10 repelling beads joined by 9 springs into a tree

Classical beads a to j move in three dimensions. Each of the springs ab, bc, bj, cd, cf, cg, ch, ci, de has the energy r²/2, and each of the 45 pairs of beads adds 1/r, r being their distance. Springs can cross. Enclose the lowest energy E₀.

Bounds are rounded outwards (lower ones down, upper ones up), the best c down, and energies in other dimensions up. Unless stated otherwise, gaps come from the printed bounds.

For any w > 0, 1/r ≥ m(w) − wr²/2 with m = (3/2)w^(1/3), and equality at w = 1/r³. Giving each pair a weight w leaves Σ m(w) plus a quadratic form in the positions, with the matrix Ω = L − L(w), where L is the springs' graph Laplacian and L(w) that of the weights. So Ω ⪰ 0 proves E₀ ≥ Σ m(w).

Equal weights. The degrees are 1, 3, 6, 2, 1, 1, 1, 1, 1, 1, and det(λ − L) = λ(λ − 1)⁴(λ⁵ − 14λ⁴ + 63λ³ − 108λ² + 60λ − 10). Its lowest nonzero root, 0.313, must cover the eigenvalue 10w of L(w), so w = 0.0313 and E₀ ≥ 21.27.

Paths. There are 9, 19, 15, 2 pairs at graph distances D = 1, 2, 3, 4. Try w = c/D³. By Cauchy–Schwarz a pair's r² is at most D times the sum of r² along a shortest path, so it loads each spring there by c/D², shared equally among such paths. The loads, divided by c, are
bc: 1 + 7/4 + 11/9 + 2/16 = 4.0972
cd: 1 + 6/4 + 7/9 + 2/16 = 3.4028
cf cg ch ci: 1 + 5/4 + 3/9 = 2.5833
ab bj: 1 + 2/4 + 5/9 + 1/16 = 2.1181
de: 1 + 1/4 + 5/9 + 2/16 = 1.9306
Loads up to 1 keep Ω ⪰ 0, so c ≈ 0.2441. The unrounded c gives m ≈ 0.9374, 0.4687, 0.3125, 0.2344 and E₀ ≥ 22.49. Testing Ω directly allows c = 0.3707, for 25.86.

Free weights. E is convex in the Gram matrix of the beads, so its minimum in 9 dimensions is easy to find, and its unrounded distances give the best w, here rounded down.
pairs | D | r | w | m | r in 3D
ab bj | 1 | 1.278 | 0.478 | 1.1728 | 1.28
bc | 1 | 1.892 | 0.147 | 0.7916 | 1.94
cd | 1 | 1.681 | 0.21 | 0.8916 | 1.73
cf cg ch ci | 1 | 1.395 | 0.368 | 1.0749 | 1.38
de | 1 | 1.223 | 0.546 | 1.2260 | 1.23
ac cj | 2 | 2.954 | 0.0387 | 0.5074 | 3.01
aj | 2 | 1.757 | 0.184 | 0.8532 | 1.72
bd | 2 | 3.084 | 0.034 | 0.4859 | 3.67
bf bg bh bi | 2 | 2.594 | 0.0572 | 0.5779 | 2.44
ce | 2 | 2.904 | 0.0408 | 0.5164 | 2.96
df dg dh di | 2 | 2.340 | 0.078 | 0.6409 | 2.15
fg fh fi gh gi hi | 2 | 2.110 | 0.106 | 0.7099 | 1.93–2.75
ad dj | 3 | 4.027 | 0.0153 | 0.3724 | 4.70
af ag ah ai fj gj hj ij | 3 | 3.530 | 0.0227 | 0.4247 | 3.12–3.61
be | 3 | 4.185 | 0.0136 | 0.3580 | 4.89
ef eg eh ei | 3 | 3.399 | 0.0254 | 0.4409 | 3.20
ae ej | 4 | 5.042 | 0.0078 | 0.2975 | 5.91
Ω has the diagonal 0.185, 1.621, 4.053, 0.867, 0.282, 0.108, 0.108, 0.108, 0.108, 0.185, and exact elimination finds only the positive pivots 0.185, 0.151, 0.376, 0.373, 0.0005, 0.002, 0.001, 0.001, 0.0006. So E₀ ≥ 28.41. Weights of 14 digits (<0.01 s) give 28.43, and with the best of 150 descents in 3D,
28.43 ≤ E₀ ≤ 28.69.

Relative to the upper bound, the gap is 26% with equal weights, 22% with paths, 9.9% with the best c and 0.91% with free weights. The relaxed optimum spans 6 dimensions (numerically), with Σx² = 23.0, 6.70, 2.23, 2.23, 2.23, 1.54 along its principal axes. The trial has Σx² = 31.4, 5.22, 3.83. Of the gap, from unrounded values, 0.2% is the quadratic form Ω, and the tangents lose 99.8%, led by the rows of fg (51.5%), af (10.3%) and ad (7.4%). The best energies found in 1D (40.50) and in 2D (29.51) obey the same bound.